Is there a bond in the 4fπ state of NeH¹⁰⁺?

An electron in ℝ³ has H = −½Δ − 10/r_A − 1/r_B in atomic units, with A and B fixed R apart. In ξ = (r_A+r_B)/R and η = (r_B−r_A)/R, the level that becomes 4f in the united atom, 4fπ, has axial angular momentum m = 1, no node in ξ and 2 nodes in η. With its energy E(R), does W = E + 10/R have a well, or dip under its limit at infinite R?

Bounds are rounded outwards (lower ones down, upper ones up), with distances after "good to" rounded up. The percentage and the limit on t come from the printed numbers, and are rounded down.

2pπ, 3dπ and 4fπ never cross, so at large R they end at −25/2 (n = 2 on A), −50/9 (n = 3 on A) and −25/8 (n = 4 on A), 4fπ with parabolic numbers n₁ = 0, n₂ = 2. There W ≈ −25/8 + 9/R − 6/(5R²) − 18/(25R³) (uncertified), which repels at long range through the charges 1 and 9 of the fragments.

With E = −2p²/R², 2r_Ar_B(H−E) is the sum of X = −∂(ξ²−1)∂ + 1/(ξ²−1) + p²(ξ²−1) − 11Rξ on ξ > 1 and Y = −∂(1−η²)∂ + 1/(1−η²) + p²(1−η²) − 9Rη on |η| < 1. X's lowest eigenvalue α and Y's third β grow with p and cancel at the level, so 4fπ lies above a trial energy exactly when α + β > 0 there. On Laguerre and Legendre series, X and Y are diagonal plus a sum of squares. Dropping the squares beyond a cut gives exact floors under α and β, and zeroing the coefficients beyond it gives ceilings. At R = 2.1, cuts at N Laguerre and L Legendre terms give:
N | L | W ≥ | W ≤ | above −25/8?
2 | 4 | −2.49 | 1.47 | yes
2 | 6 | 0.69 | 1.04 | yes
2 | 8 | 0.95 | 1.01 | yes
3 | 8 | 0.99 | 1.00 | yes

By the virial theorem the product RE falls as R grows, with slope −⟨−½Δ⟩. So a floor under E at R keeps W ≥ −25/8 inwards as far as (RE + 10)/(−25/8). From R = 30:
E(30) ≥ −3.16, so RW ≥ 30×(−3.16) + 10 = −84.8, good to 27.2.
E(27.2) ≥ −3.17, so RW ≥ 27.2×(−3.17) + 10 = −76.224, good to 24.4.
E(24.4) ≥ −3.17, so RW ≥ 24.4×(−3.17) + 10 = −67.348, good to 21.6.
E(21.6) ≥ −3.18, so RW ≥ 21.6×(−3.18) + 10 = −58.688, good to 18.8.
E(18.8) ≥ −3.19, so RW ≥ 18.8×(−3.19) + 10 = −49.972, good to 16.
E(16) ≥ −3.2, so RW ≥ 16×(−3.2) + 10 = −41.2, good to 13.2.
E(13.2) ≥ −3.21, so RW ≥ 13.2×(−3.21) + 10 = −32.372, good to 10.4.
E(10.4) ≥ −3.24, so RW ≥ 10.4×(−3.24) + 10 = −23.696, good to 7.6.
E(7.6) ≥ −3.28, so RW ≥ 7.6×(−3.28) + 10 = −14.928, good to 4.8.
E(4.8) ≥ −3.39, so RW ≥ 4.8×(−3.39) + 10 = −6.272, good to 2.1.
E(2.1) ≥ −3.77, so RW ≥ 2.1×(−3.77) + 10 = 2.083, which isn't negative.
These 11 steps (0.1 s) prove W ≥ −25/8 for all R ≤ 30. They exclude neither a well above −25/8 nor one beyond 30. The 9/R alone would allow steps of 9/(25/8) ≈ 2.88; the first is 2.8, and the shortest but the last 2.7.

At R = 2.1, E ≤ −3.764 lies at least 0.639 under −25/8, which is at least 13.4% of the repulsion 10/2.1. Multiplying both charges by t and dividing R by t multiplies E by t² and the repulsion by t³, so 4fπ would dip under its limit for t < 0.134.